Anticommutation bounds for the Kitaev–Heisenberg model on a singly bridged pair of triangles

With Pauli matrices X, Y, Z on 6 sites, H is the sum of
3XᵢXⱼ − YᵢYⱼ − ZᵢZⱼ on i–j = 1–3, 4–5
−XᵢXⱼ + 3YᵢYⱼ − ZᵢZⱼ on i–j = 2–3, 4–6
−XᵢXⱼ − YᵢYⱼ + 3ZᵢZⱼ on i–j = 1–2, 3–4, 5–6
Bound its lowest eigenvalue E₀.

Bounds, including those on the stars' eigenvalues, are rounded outwards (lower ones down, upper ones up). Percentages come from the printed bounds.

The 21 terms alone give E₀ ≥ −7×3 − 14×1 = −35. If strings P anticommute in pairs, (Σ cP)² = Σ c². Split H into such groups, and add up their minima:
  3X₁X₃ + 3Y₂Y₃ + 3Z₁Z₂ ≥ −√27
  −Y₁Y₃ − Z₂Z₃ − X₃X₄ ≥ −√3
  −Z₁Z₃ − X₂X₃ − Y₁Y₂ ≥ −√3
  3X₄X₅ + 3Y₄Y₆ + 3Z₅Z₆ ≥ −√27
  −Y₄Y₅ − X₄X₆ + 3Z₃Z₄ ≥ −√11
  −Z₄Z₅ − X₅X₆ ≥ −√2
  −Z₄Z₆ − Y₃Y₄ ≥ −√2
  −X₁X₂ ≥ −1
  −Y₅Y₆ ≥ −1
So E₀ ≥ −2×√27 − 2×√3 − √11 − 2×√2 − 2×1 ≥ −22.002.

Halving some terms between two groups does better:
  3X₁X₃ + 3Y₂Y₃ + 3Z₁Z₂ ≥ −√27
  −0.5Y₁Y₃ − 0.5Z₂Z₃ − X₁X₂ ≥ −√1.5
  −0.5Y₁Y₃ − 0.5Z₂Z₃ − X₃X₄ ≥ −√1.5
  −0.5Z₁Z₃ − 0.5X₂X₃ − Y₁Y₂ ≥ −√1.5
  −0.5Z₁Z₃ − 0.5X₂X₃ − Y₃Y₄ ≥ −√1.5
  1.5X₄X₅ + 1.5Y₄Y₆ + 3Z₃Z₄ ≥ −√13.5
  1.5X₄X₅ + 1.5Y₄Y₆ + 3Z₅Z₆ ≥ −√13.5
  −Y₄Y₅ − Z₄Z₆ − X₅X₆ ≥ −√3
  −Z₄Z₅ − X₄X₆ − Y₅Y₆ ≥ −√3
So E₀ ≥ −√27 − 4×√1.5 − 2×√13.5 − 2×√3 ≥ −20.908.

Or split H into stars, each with half of each of one site's bonds. Their lowest eigenvalues are at least −3.373 for {1,2,5,6} and −4.202 for {3,4}, so E₀ ≥ −21.896.

From above, take a stabilizer state with X₁X₂ = Y₁Y₂ = X₃X₄ = Y₃Y₄ = X₅X₆ = Y₅Y₆ = +1. Then Z₁Z₂ = −X₁X₂·Y₁Y₂ = −1, Z₃Z₄ = −X₃X₄·Y₃Y₄ = −1 and Z₅Z₆ = −X₅X₆·Y₅Y₆ = −1. The other 12 terms average 0, as each anticommutes with one of these (X₁X₃ with Y₁Y₂, Y₁Y₃ with X₁X₂, Z₁Z₃ with X₁X₂, X₄X₅ with Y₃Y₄, Y₄Y₅ with X₃X₄, Z₄Z₅ with X₃X₄, X₂X₃ with Y₁Y₂, Y₂Y₃ with X₁X₂, …). So E₀ ≤ −3×3 − 6×1 = −15.

Diagonalization certifies −15.88067 ≤ E₀ ≤ −15.88066. Relative to that upper bound, the groups are 32% off, the stars 38% and the stabilizer state 5.5%. A moment bound minimizes ⟨H⟩ requiring only ⟨O†O⟩ ≥ 0, for O in the span of 1 and:
  the 18 single Paulis (27 moments after symmetry): E₀ ≥ −24.001, 51% off
  the 21 terms, knowing only which anticommute (Lovász): E₀ ≥ −20.616, 30% off
  the terms, with their true products (72 moments): E₀ ≥ −16.100, 1.4% off
  + all strings on a site or bond (156 moments): E₀ ≥ −15.910, 0.18% off
  + products of touching terms (219 moments, 0.1 s): E₀ ≥ −15.88067, <0.001% off
  + products of any two terms (273 moments, 1 s): E₀ ≥ −15.88067, <0.001% off

Uncertified means of each type of term:
term | Lovász | last relaxation | a ground state
XX on 1–3, 4–5 | −0.485 | −0.218 | −0.218
YY on 1–3, 4–5 | 0.485 | −0.218 | −0.218
ZZ on 1–3, 4–5 | 0.485 | −0.024 | −0.024
XX on 2–3, 4–6 | 0.485 | −0.218 | −0.218
YY on 2–3, 4–6 | −0.485 | −0.218 | −0.218
ZZ on 2–3, 4–6 | 0.485 | −0.024 | −0.024
XX on 1–2, 3–4, 5–6 | 0.728 | 0.968 | 0.968
YY on 1–2, 3–4, 5–6 | 0.728 | 0.968 | 0.968
ZZ on 1–2, 3–4, 5–6 | −0.728 | −0.937 | −0.937